Spin-polarized electrons in a Landau level at ν = 1/2 with V₁ and V₅ repulsion: bounds in the thermodynamic limit

Spin-polarized electrons are restricted to a Landau level of the infinite plane, at filling ν = 1/2. Pairs of relative angular momentum m have the energies V₁ = 1, V₃ = 0 and V₅ = 0.5, and the others none. The magnetic length is 1. Bound e, the least energy per particle of a translation-invariant state.

Bounds are rounded outwards (lower ones down, upper ones up). Gaps come from the printed numbers.

Uniform Hartree–Fock has e₀ = 2ν Σ V_m = 1.5. Fourier components b_G of the local filling add Σ b_G² U(G)/(2ν), where U = 4 Σ V_m L_m(G²) exp(−G²/2) = (6 − 14 G² + 10 G⁴ − (10/3) G⁶ + (5/12) G⁸ − (1/60) G¹⁰) exp(−G²/2). These periodic states (the crystals are triangular), averaged over translations, bound e from above. Each shows its first shells with |b_G| > 0.002, with U at the unrounded G, and r collects the other shells and the rounding.
Stripes of wave number 2.1, G ≈ 2.10, 6.30, 10.50: e₀ + 1·[2·0.318²·(−1.913) + 2·0.106²·(−0.002) + 2·0.064²·0 + r] ≤ 1.113, with r ≈ −0.0007.
Electron crystal, G ≈ 1.90, 3.30, 5.04: e₀ + 1·[6·0.199²·(−1.733) + 6·0.043²·0.182 + 12·0.005²·(−0.157) + r] ≤ 1.089, with r ≈ −0.00121.
Two-electron bubbles, G ≈ 1.35, 2.33, 2.69: e₀ + 1·[6·0.173²·(−0.889) + 6·0.045²·(−1.669) + 6·0.068²·(−0.605) + r] ≤ 1.298, with r ≈ −0.006.
Three-electron bubbles, G ≈ 1.10, 1.90, 2.20: e₀ + 1·[6·0.169²·(−0.739) + 6·0.053²·(−1.733) + 6·0.066²·(−1.873) + r] ≤ 1.283, with r ≈ −0.013.

The pair projector on m has the Fourier transform 4π L_m(q²) exp(−q²/2), with Laguerre's L_m. A positive-definite interaction costs at least its Hartree energy less its self-energy, which for that projector is ν − (−1)^m per particle. Pairs with even m don't occur, so their energies can be changed freely, and the others can be lowered. So use any pair energies w_m with w_m ≤ V_m for odd m and P(x) = Σ w_m L_m(x) ≥ 0 for x = q² ≥ 0. Then e ≥ −(1/2) Σ_even w_m + (3/2) Σ_odd w_m.
With w₀, …, w₆ = 1.814, 1, 1.445, 0, 0.545, 0.5, 0.167, Σ w_m L_m(x) = 5.471 − 9.572 x + 12.22 x²/2! − 10.52 x³/3! + 5.55 x⁴/4! − 1.502 x⁵/5! + 0.167 x⁶/6!. An exact root count shows P ≥ 0, with local minima of 0.00095 at q ≈ 1.29, 0.0036 at q ≈ 2.10 and 8.3 at q ≈ 4.57. So e ≥ (−1/2)·3.971 + (3/2)·1.5 ≥ 0.264.

The table gives the best such bound, with w_m to six places, as more m are used, so its rows are separate certificates that can beat the more coarsely rounded working above. It also describes the dual optimum (uncertified): the rings where P = 0, which carry all its structure factor, and its pairs per particle in each channel, which would be 1 without correlations.
m ≤ | e ≥ | gap | first rings, q | pairs, m = 1, 3, … | time
0 | 0.000 | 265% | – | – | 8 ms
2 | 0.000 | 265% | – | – | 0.6 s
4 | 0.000 | 265% | – | – | 0.5 s
6 | 0.267 | 200% | 1.29, 2.10, 4.58 | 0.25, 2.15, 0.03 | 0.4 s
8 | 0.267 | 200% | 1.29, 2.10, 4.58 | 0.25, 2.15, 0.03, 0.69 | 0.5 s
12 | 0.282 | 196% | 1.31, 2.08, 4.58 | 0.19, 2.27, 0.18, 0 | 0.5 s
20 | 0.295 | 193% | 1.44, 2.10, 4.47 | 0.18, 2.24, 0.24, 0.23 | 0.6 s
32 | 0.297 | 193% | 1.45, 2.10, 4.47 | 0.17, 2.25, 0.25, 0.23 | 1 s
So 0.297 ≤ e ≤ 1.089, with the lower bound from the row m ≤ 32, whose own certificate isn't printed. Gaps are shares of e₀ − 1.089 = 0.411, and include the trial state's error.

Other fillings, with m ≤ 20:
ν | e ≥ | e ≤ | best state tried
1/6 | 0.000 | 0.073 | electron crystal
1/4 | 0.000 | 0.310 | stripes of wave number 2.1
1/3 | 0.000 | 0.535 | stripes of wave number 2.1
2/5 | 0.000 | 0.751 | stripes of wave number 2.1